Bounds on the magnetization curve of the spin-1/2 Heisenberg antiferromagnet on the frustrated bilayer kagome lattice, J = (1/4, 1, 1/4)

Spins 1/2 sit on the infinite frustrated bilayer kagome lattice. Its 2D cell has six sites (A1 to A6), and A3(−1,1) is A3 shifted by (−1,1) cells. Each cell's 27 bonds form three symmetry classes:
class 1, J₁ = 1/4: A1–A3, A1–A3(−1,1), A1–A5, A1–A5(0,1), A2–A4, A2–A4(1,−1), A2–A6, A2–A6(1,0), A3–A5, A3–A5(1,0), A4–A6, A4–A6(0,1) (in a layer, making separate nets)
class 2, J₂ = 1: A1–A4, A2–A3, A5–A6 (rungs, making dimers)
class 3, J₃ = 1/4: A1–A2, A1–A2(−1,1), A1–A6, A1–A6(0,1), A2–A5, A2–A5(1,0), A3–A4, A3–A4(1,−1), A3–A6, A3–A6(1,0), A4–A5, A4–A5(0,1) (diagonals between the layers, making a connected net)
H = Σ J Sᵢ·Sⱼ − h Σ Sᶻᵢ counts each bond once, with ħ = 1. Bound the ground-state energy per site e at every h ≥ 0, and the field h* at which all spins become polarized.

Decimal bounds and ranges are rounded outwards (lower ends down, upper ends up). Gaps come from the rounded bounds.

Let c₁, c₂, c₃ be the mean of ⟨S·S⟩ over each class, and m that of ⟨Sᶻ⟩. Then e = (1/2)c₁ + (1/2)c₂ + (1/2)c₃ − hm. A piece with total spin T has Tᶻ ≤ T, so any rising line under its levels, plotted against T, is an operator inequality in Tᶻ. Averaged over the piece's symmetry copies, it holds for these means in any state. S₁, S₂, … are a piece's spins as listed, and a sum of spins shares its letter with its quantum number.

The bond A1–A3 has levels −3/4, 1/4 at T = 0, 1, so c₁ ≥ max[−3/4, 2m − 3/4].
The bond A1–A4 likewise gives c₂ ≥ max[−3/4, 2m − 3/4].
The bond A1–A2 likewise gives c₃ ≥ max[−3/4, 2m − 3/4].
(a) On the 5-site simplex {A1, A2, A4, A5, A6}, T = S₁+…+S₅ gives (the sum of all pairs' products among S₁, S₂, S₃, S₄, S₅) = (1/2)T(T+1) − 15/8. Its lowest level for each T is −3/2, 0, 5/2 at T = 1/2, 3/2, 5/2, and Tᶻ averages to 5m. So
  4c₁ + 2c₂ + 4c₃ ≥ max[−3/2, (15/2)m − 9/4, (25/2)m − 15/4].

Minimizing e under these, with c₁ ≤ 1/4, c₂ ≤ 1/4, c₃ ≤ 1/4 and |m| ≤ 1/2, gives a broken line:
h | optimal c₁, c₂, c₃ | optimal m | e ≥
0 to 1/2 | 1/4, −3/4, −1/4 | 0 | −3/8
1/2 to 23/16 | 1/4, −11/20, −7/20 | 1/10 | −13/40 − (1/10)h
23/16 to 33/16 | 9/40, −3/20, −3/20 | 3/10 | −3/80 − (3/10)h
above 33/16 | 1/4, 1/4, 1/4 | 1/2 | 3/8 − (1/2)h
As e is concave in h, and its slope is at least −1/2, only the corners need proof, each by a positive combination of the inequalities:
  h = 0: e = (1/4)c₂ + (1/4)(2c₁ + c₂ + 2c₃) ≥ −3/16 − 3/16 = −3/8
  h = 1/2: e = (1/4)(c₂ − 2m) + (1/4)(2c₁ + c₂ + 2c₃) ≥ −3/16 − 3/16 = −3/8
  h = 23/16: e = (1/4)(c₂ − 2m) + (1/16)(8c₁ + 4c₂ + 8c₃ − 15m) ≥ −3/16 − 9/32 = −15/32
  h = 33/16: e = (1/4)(c₂ − 2m) + (1/16)(8c₁ + 4c₂ + 8c₃ − 25m) ≥ −3/16 − 15/32 = −21/32

Trial states give upper bounds. In the cone state the spins have azimuth 0° at A1, 0° at A2, 180° at A3, 180° at A4, 0° at A5, 180° at A6 in every cell, and one polar angle θ. So e ≤ −(1/8) sin²θ + (3/8) cos²θ − (1/2)h cos θ, which is least at cos θ = (1/2)h, up to 1.
State 1 has each class-2 bond at its lowest level with T = Tᶻ = 0: c₁ = 0, c₂ = −3/4, c₃ = 0 and m = 0, so e ≤ −3/8.
State 2 has all spins up: c₁ = 1/4, c₂ = 1/4, c₃ = 1/4 and m = 1/2, so e ≤ 3/8 − (1/2)h.

The pieces are added one at a time below. Gaps are relative to 0.375, the size of the trial energy at h = 0. The last column is what the inequalities allow once e is at most the trial energy, before that is rounded.
h | e ≥ from bonds | with (a) | e ≤ | gap | m over its saturated value
0 | −1.125 | −0.375 | −0.375 (state 1) | 0% | ≤ 0.00
0.5 | −1.125 | −0.375 | −0.375 (state 1) | 0% | ≤ 0.20
1 | −1.125 | −0.425 | −0.375 (state 1) | 13% | ≤ 0.43
1.5 | −1.125 | −0.488 | −0.406 (cone) | 22% | 0.06 to 0.89
2 | −1.125 | −0.638 | −0.625 (state 2) | 3.5% | 0.55 to 1.00

For 0 < h < 1/2 the lower bound meets state 1, which proves a magnetization plateau at m = 0. Above h = 33/16 the lower bound equals the polarized state's energy, so h* ≤ 33/16. The cone is lower than that state up to h = 2. So 2.000 ≤ h* ≤ 2.063.